The fourth heavy-hole miniband of a Ge/SiGe superlattice with eight layers in 17.5 nm

At zero in-plane momentum, a heavy hole's envelope u(z) has H = −(d/dz) p (d/dz) + V, with p = (38.1/m) meV nm² for a relative mass m. These model layers repeat without end:

layer | material | d (nm) | V (meV) | m
1 | Si0.3Ge0.7 | 1.5 | 210 | 0.22
2 | Ge | 3 | 0 | 0.2
3 | Si0.3Ge0.7 | 2 | 210 | 0.22
4 | Ge | 2.5 | 0 | 0.2
5 | Si0.3Ge0.7 | 1.5 | 210 | 0.22
6 | Ge | 2.5 | 0 | 0.2
7 | Si0.3Ge0.7 | 2 | 210 | 0.22
8 | Ge | 2.5 | 0 | 0.2

Enclose miniband 4 for all Bloch vectors, in meV.

All bounds are rounded outwards (lower ones down, upper ones up). Widths, gaps and percentages come from the printed bounds.

A free (Neumann) cut lets u jump, so it can only lower the levels. A hard (Dirichlet) one forces u = 0, and can only raise them. Neither leaves any dependence on the Bloch vector. Cutting all eight interfaces leaves boxes with levels V + p(jπ/d)², from j = 0 if free and j = 1 if hard. Here p ≈ 173.18, 190.5, 173.18, 190.5, 173.18, 190.5, 173.18, 190.5 and pπ²/d² ≈ 759.7, 208.9, 427.3, 300.8, 759.7, 300.8, 427.3, 300.8. Rounded outwards, the free levels start 0, 0, 0, 0, 208 and the hard ones 209, 301, 301, 301, 638.

Cutting through the middles of layers 1, 3, 5 and 7 leaves four wells.

between layers | lowest free levels ≥ | lowest hard levels ≤
1 and 3 | 56.0, 209.4 | 93.5, 369.3
3 and 5 | 66.7, 245.6 | 118.3, 464.4
5 and 7 | 66.7, 245.6 | 118.3, 464.4
7 and 1 | 66.7, 245.6 | 118.3, 464.4

Sorted, these put miniband 4 in [66.7, 118.3] and miniband 5 above 209.4, which proves a gap between them.

Each level is certified by a count. A layer's solution with end values u and w gives ⟨H − E⟩ = a(u² + w²) − 2buw, where q = √(|E − V|/p), a = pq cot qd and b = pq/sin qd (hyperbolic if E < V). Adding these forms gives an exact Schur complement, a cyclic matrix in which neighbouring interfaces couple by −b (the last by +b if u is antiperiodic). So the levels below E number Σ ⌊qd/π⌋, over layers with E > V, plus that matrix's negative pivots (Wittrick–Williams).

By Floquet theory the bottom of miniband 4 is the fourth antiperiodic level. At E = 106.6, with p and q unrounded in the later columns:

layer | E − V | q | qd | a | b
1 | −103.4 | 0.7727 | 1.159 | 163.047 | 93.152
2 | 106.6 | 0.7481 | 2.244 | −113.680 | 182.292
3 | −103.4 | 0.7727 | 1.545 | 146.565 | 59.785
4 | 106.6 | 0.7481 | 1.870 | −43.977 | 149.135
5 | −103.4 | 0.7727 | 1.159 | 163.047 | 93.152
6 | 106.6 | 0.7481 | 1.870 | −43.977 | 149.135
7 | −103.4 | 0.7727 | 1.545 | 146.565 | 59.785
8 | 106.6 | 0.7481 | 1.870 | −43.977 | 149.135

From the interface before layer 1, the diagonal is 119.070, 49.367, 32.885, 102.588, 119.070, 119.070, 102.588, 102.588 and the corner entry 149.135. These rounded entries have pivots 119, −23.5, 1446, 100, −103, 203, −6.8, 8.9, of the same signs as the exact ones, so the count is 0 + 3 = 3 and the bottom is above 106.6.

The top of miniband 4 is the fourth periodic level. At E = 113.4:

layer | E − V | q | qd | a | b
1 | −96.6 | 0.7469 | 1.120 | 160.14 | 94.43
2 | 113.4 | 0.7715 | 2.315 | −135.24 | 199.73
3 | −96.6 | 0.7469 | 1.494 | 143.08 | 61.17
4 | 113.4 | 0.7715 | 1.929 | −55.00 | 156.93
5 | −96.6 | 0.7469 | 1.120 | 160.14 | 94.43
6 | 113.4 | 0.7715 | 1.929 | −55.00 | 156.93
7 | −96.6 | 0.7469 | 1.494 | 143.08 | 61.17
8 | 113.4 | 0.7715 | 1.929 | −55.00 | 156.93

From the interface before layer 1, the diagonal is 105.14, 24.90, 7.84, 88.08, 105.14, 105.14, 88.08, 88.08 and the corner entry −156.93. These rounded entries have pivots 105, −59.9, 674, 82.5, −193, 151, −74.7, −0.64, of the same signs as the exact ones, so the count is 0 + 4 = 4 and the top is below 113.4.

Bisecting on the same count gives the levels for each choice of cut:

cut at | bottom ≥ | top ≤ | excess over the last row's width | time
every interface | 0 | 301 | 4393% | –
every barrier | 66.7 | 118.3 | 670% | 0.7 s
middle of layer 1 only | 106.17 | 115.45 | 39% | 0.1 s on average
middle of layer 2 only | 99 | 233 | 1900% | –
middle of layer 3 only | 105.18 | 115.18 | 49% | –
middle of layer 4 only | 99 | 231 | 1870% | –
middle of layer 5 only | 99.3 | 113.7 | 115% | –
middle of layer 6 only | 105 | 233 | 1810% | –
middle of layer 7 only | 101.5 | 114.1 | 88% | –
middle of layer 8 only | 101 | 231 | 1840% | –
no cut | 106.68 | 113.38 | – | 0.1 s

The free cut in layer 5 loses about 7.4 at the bottom. Adding γu² just after it and subtracting γu² just before it changes nothing in the uncut crystal, but makes the bound 106.10 at γ = 660, 106.68 at γ = 1300 and 106.45 at γ = 2600 meV nm. These γ are chosen from the uncut crystal's edge state, as about half, once and twice its p(du/dz)/u ≈ 1325 there.

With no cut, the bottom is also at most 106.69 and the top at least 113.37, so the width lies in [6.68, 6.70]. Miniband 3 ends in [98.26, 98.27], so the gap below lies in [8.41, 8.43]. Miniband 5 starts in [232.38, 232.39], so the gap above lies in [119.00, 119.02].